Driven two-mode Jaynes–Cummings model: lowest level of a sector

A doublet (σz = ±1, σ₊ = σ₋† = |↑⟩⟨↓|) couples to untruncated oscillators a and b. In units of a's quantum,
H = a†a + b†b + 0.25σz + 0.4(abσ₊ + a†b†σ₋) + 1.5(σ₊ + σ₋).
Enclose the lowest energy E among the states that H connects to |1,0,↓⟩ (one quantum in a, none in b).

Bounds are rounded outwards (lower ones down, upper ones up). Gaps, misses and percentage errors come from the printed numbers.

abσ₊ annihilates |1,0,↓⟩, and σ₊ and a†b†σ₋ alternately generate |1,0,↓⟩, |1,0,↑⟩, |2,1,↓⟩, |2,1,↑⟩, |3,2,↓⟩, …. In this chain d(n) = ⟨n|H|n⟩ and β(n) = ⟨n−1|H|n⟩², counting sites from 0.
|j+1,j,↓⟩: d(2j) = (j+1) + j − 0.25 = 2j + 0.75, β(2j) = 0.16j(j+1).
|j+1,j,↑⟩: d(2j+1) = (j+1) + j + 0.25 = 2j + 1.25, β(2j+1) = 2.25.
Thus d = 0.75, 1.25, 2.75, 3.25, 4.75, 5.25, 6.75, 7.25, … and β = 0, 2.25, 0.32, 2.25, 0.96, 2.25, 1.92, 2.25, ….

For any weight q > 0, a link can lower the energy by at most qψ(n)² + (β/q)ψ(n−1)², by a completed square. So H ≥ diag R, with R(n) = d(n) − q(n) − β(n+1)/q(n+1) and q(0) = 0. The weights q(2j) = j+1 and q(2j+1) = 1.5 give, for n ≥ 1,
R(2j) = 2j + 0.75 − (j+1) − 1.5 = j − 1.75,
R(2j+1) = 2j + 1.25 − 1.5 − 0.16(j+1) = 1.84j − 0.41.
So R = −0.75, −0.41, −0.75, 1.43, 0.25, … and E ≥ R(0) = −0.75.

Now keep sites 0 to 4 exact. For the tail, q(2j) = 1.25(j+1) and q(2j+1) = 3 give, for n ≥ 1,
R(2j) = 2j + 0.75 − 1.25(j+1) − 0.75 = 0.75j − 1.25,
R(2j+1) = 2j + 1.25 − 3 − 0.128(j+1) = 1.872j − 1.878.
Beyond site 4, R(n) ≥ R(6) = 1 ≥ x = −0.573, so there the pivots of H − x, eliminated inwards by p(n) = d(n) − x − β(n+1)/p(n+1), are at least q(n). From q(5) = 3, rounding down:
p(4): 5.323 − 2.25/3 → 4.573
p(3): 3.823 − 0.96/4.573 → 3.613
p(2): 3.323 − 2.25/3.613 → 2.7
p(1): 1.823 − 0.32/2.7 → 1.704
p(0): 1.323 − 2.25/1.704 → 0.002
All are positive, so E ≥ −0.573. The state ψ = (50, −44, 9, −4, 1) has Σψ² = 4534 and Σdψ² = 1875 + 2420 + 222.75 + 52 + 4.75 = 4574.5, and the links subtract 2(2200√2.25 + 396√0.32 + 36√2.25 + 4√0.96) ≥ 7163.8, so ⟨H⟩ ≤ (4574.5 − 7163.8)/4534 ≤ −0.571.

The coupling lowers the level by S = d(0) − E ≈ 1.32. Each row is a separate certificate, whose pivots keep more digits than the worked ones.
last site kept | lower (pivots) | upper (chain cut there) | gap/S | time
1 | −0.576 | −0.520 | 0.042 | 3 ms
2 | −0.574 | −0.561 | 0.0098 | 3 ms
3 | −0.57153 | −0.57073 | 6.1e-4 | 2 ms
4 | −0.571370 | −0.571274 | 7.3e-5 | 2 ms
6 | −0.57132263 | −0.57132234 | 2.2e-7 | 2 ms
7 | −0.5713224531 | −0.5713224457 | 5.6e-9 | 2 ms

The bound −0.75 misses by 14% of S, of which 85% is ⟨R⟩ − R(0) and 15% the dropped squares. Uncertified, ⟨a†a⟩ ≈ 1.02, ⟨b†b⟩ ≈ 0.0222 and ⟨σz⟩ ≈ −0.139.

Second-order perturbation theory about site 0 gives 0.75 − 2.25/0.5 ≈ −3.750, which is too low by 241% of S. Fourth order adds (2.25/0.5²)(2.25/0.5 − 0.32/2) ≈ 39.060, and the sum, 35.310, is too high by 2718% of S.

With the couplings scaled by λ, new round weights, and the miss and S taken from each row's upper bound:
λ | bound from the least R | E | its miss/S
0.25 | 0.5250 | [0.5472, 0.5473] | 11%
0.5 | 0.1875 | [0.1977, 0.1978] | 1.9%
1.5 | −1.500 | [−1.377, −1.376] | 5.8%
2 | −2.390 | [−2.209, −2.208] | 6.2%
3 | −4.402 | [−3.958, −3.957] | 9.5%